Error bounds on the dipole moment μ_z of chloramine

Chloramine, NH₂Cl, has the mirror plane yz, with z pointing from N to Cl and the NH₂ bisector tilted by ω from −z towards +y. It has N–H = 1.02 Å, N–Cl = 1.77 Å, ∠HNH = 105° and ω = 67°. Ĥ is the Coulomb Hamiltonian of 14 electrons (12 more are frozen) in 10 orbitals: 6a′² 7a′² 2a″² 8a′² 9a′² 3a″² 10a′² of Hartree–Fock (RHF) in cc-pVDZ, and the 3 virtual combinations closest to the STO-3G space. Its rounded integrals define a finite-basis problem, not the continuum one. Energies are in mEh, with totals counted from E(RHF) = −515.072 Eh. The Fock levels are 6a′ −1231 (50% on N), 7a′ −1011 (65% on Cl), 2a″ −690 (56% on N), 8a′ −598 (49% on N), 9a′ −527 (54% on Cl), 3a″ −452 (94% on Cl), 10a′ −409 (60% on Cl), 11a′ 257 (52% on N), 12a′ 559 (59% on H) and 4a″ 579 (59% on H). Percentages are uncertified weights of orbitals on sets of like atoms and, below, of vectors in excitations i → a of the RHF determinant (only the largest are listed).

ψ is the lowest of 2528 ¹A′ states (in Cs), and A is the dipole moment μ_z, Σqz over all charges q, about the centre of nuclear charge (in D). Operators are projected on these states. Atomic orbitals are the valence STO-3G functions, projected on the active orbitals and Löwdin-orthogonalized. Enclose ⟨A⟩ in ψ from the means E, a and standard deviations σ, Δ of Ĥ, A in trial states φ: configuration interaction truncated by excitation rank. A sharp floor under the second level may be used. Bounds are rounded outwards. Widths are taken from the printed bounds; other table entries, intermediate steps and diagnostics use unrounded values.

As an exception, ratios quoted in the text come from the printed numbers. Bounds on sin θ are rounded up, and the worst-case cos θ down.

The one-electron matrix of A has the rounded eigenvalues −5.39, −3.09, −3.05, −0.89, 3.79, 5.36, 5.43, 6.76, 6.77, 7.35, and the frozen electrons add −19.39. Filling the unrounded ones from either end with 7 pairs gives A₋ = −15.1 ≤ A ≤ A₊ = 49.8. Shell by shell, RHF gives −19.386 (frozen electrons) + 2×3.016 (6a′) + 2×0.049 (7a′) + 2×5.338 (2a″) + 2×1.589 (8a′) + 2×1.140 (9a′) − 2×2.434 (3a″) + 2×0.344 (10a′) ≈ −1.30. The determinant's Δ² = 2×2.75² (8a′ → 11a′) + 2×2.57² (9a′ → 11a′) + 2×0.926² (10a′ → 11a′) + 2×0.564² (3a″ → 4a″) + 2×0.558² (2a″ → 4a″) + 2×0.502² (10a′ → 12a′) + … ≈ 5.66², and its σ² = 367² is 11% 2a″² → 4a″², 6.9% 2a″ 8a′ → 12a′ 4a″ and 5.4% 6a′ 2a″ → 12a′ 4a″. The second ¹A′ level (90% 10a′ → 11a′), rounded down, is β = 194. A verified Cholesky factorization of Ĥ − β plus a rank-one term proves that only ψ lies below it (this step needs the whole matrix, and is not timed below).

Write ψ = φ cos θ + χ sin θ, with χ ⊥ φ. Any admixture of levels above β adds to the spread of φ's energy, so (Temple, Eckart) tan θ ≤ σ/(β − E), which for CISD is 93.86/(194 + 73.9): at worst, sin θ = 0.3307 and cos θ = 0.9437. If B ⪰ 0 has mean b in φ, Cauchy–Schwarz gives ⟨B⟩ ≥ ⟨ψ|B|φ⟩²/b ≥ (b cos θ − Δ sin θ)²/b for a positive bracket (Weinhold). Here a = −1.06 and Δ = 5.134. For B = A + 15.1 the bracket is 14.04×0.9437 − 5.134×0.3307 = 11.55, so ⟨A⟩ ≥ −15.1 + 11.55²/14.04 ≈ −5.6. For B = 49.8 − A the bracket is 50.86×0.9437 − 5.134×0.3307 = 46.30, so ⟨A⟩ ≤ 49.8 − 46.30²/50.86 ≈ 7.7.

The same steps for each trial state, with the milliseconds taken to find it, give:
φ | dimension | ms | E | σ | a | Δ | sin θ ≤ | lower | upper
RHF | 1 | <0.1 | 0.0 | 367 | −1.30 | 5.66 | 0.884 | −15.0 | 42.9
CISD | 136 | 1 | −73.9 | 93.9 | −1.06 | 5.13 | 0.331 | −5.6 | 7.7
CISDT | 604 | 22 | −74.4 | 87.8 | −1.05 | 5.13 | 0.311 | −5.3 | 6.9
CISDTQ | 1528 | 330 | −76.8 | 11.5 | −1.04 | 5.10 | 0.0426 | −1.50 | −0.51
CISDTQ5 | 2268 | 1000 | −76.8 | 9.32 | −1.04 | 5.10 | 0.0344 | −1.41 | −0.62

Every interval contains the RHF value, −1.302, so the direction of the correlation shift is not decided. ⟨A⟩ is negative, as CISDTQ is the first to prove. The width at CISDTQ5 is 3.0 times 0.263, the distance from RHF's −1.302 to the uncertified true −1.039.

Diagonalization (uncertified) gives E₀ = −76.79 and ⟨A⟩ = −1.039, and locates the slack. For some of the trial states, the table compares the bound on sin θ that an exact E₀ would allow with the true value, and then shows what the error χ is made of and how much it changes ⟨A⟩:
φ | E − E₀ | Eckart's √((E − E₀)/(β − E₀)) | true sin θ | χ | cosine of χ and (A − a)φ | linear term, sin 2θ ⟨χ, Aφ⟩ | ⟨A⟩ − a
CISD | 2.9 | 0.11 | 0.033 | 72% quadruples | 0.047 | 0.016 | 0.016
CISDT | 2.4 | 0.095 | 0.029 | 92% quadruples | 0.034 | 0.010 | 0.011
CISDTQ | 0.030 | 0.011 | 0.0027 | 56% 6-fold excitations | 0.0018 | 4.9×10⁻⁵ | 5.5×10⁻⁵
CISDTQ5 | 0.018 | 0.0083 | 0.0020 | 99% 6-fold excitations | 0.0040 | 8.2×10⁻⁵ | 9.1×10⁻⁵

At CISDT, the bound on sin θ is 11 times the truth: it allows for an error only 271 above E₀, while the root-mean-square excitation is 3040. For CISDT, (A − a)φ is 96% singles and χ mainly quadruples, and taking the two as parallel overstates the linear term 29-fold.

With CISDTQ5's sin θ ≤ 0.0344, other observables are bounded too:
observable | range | RHF | a | Δ | lower | upper
occupation of 11a′, the number of electrons in that orbital | [0, 2] | 0 | 0.050 | 0.300 | 0.031 | 0.073
valence population of N, the number of electrons in its atomic orbitals | [2, 8] | 5.31 | 5.30 | 0.994 | 5.22 | 5.37

Varying N–Cl, with new orbitals, CISDTQ5 gives:
N–Cl | β − E | σ | sin θ ≤ | range | a | Δ | lower | upper
1.50 Å | 432 | 6.90 | 0.0160 | [−14.8, 42.8] | −0.93 | 4.51 | −1.08 | −0.77
1.77 Å | 271 | 9.32 | 0.0344 | [−15.1, 49.8] | −1.04 | 5.10 | −1.41 | −0.62
2.10 Å | 160 | 12.5 | 0.0782 | [−16.1, 58] | −1.5 | 5.52 | −2.5 | −0.3
2.40 Å | 98 | 15.3 | 0.154 | [−17.3, 65.3] | −1.8 | 5.63 | −3.9 | 1.5
2.80 Å | 52 | 18.1 | 0.330 | [−19, 74.9] | −1.7 | 5.46 | −6.8 | 10.1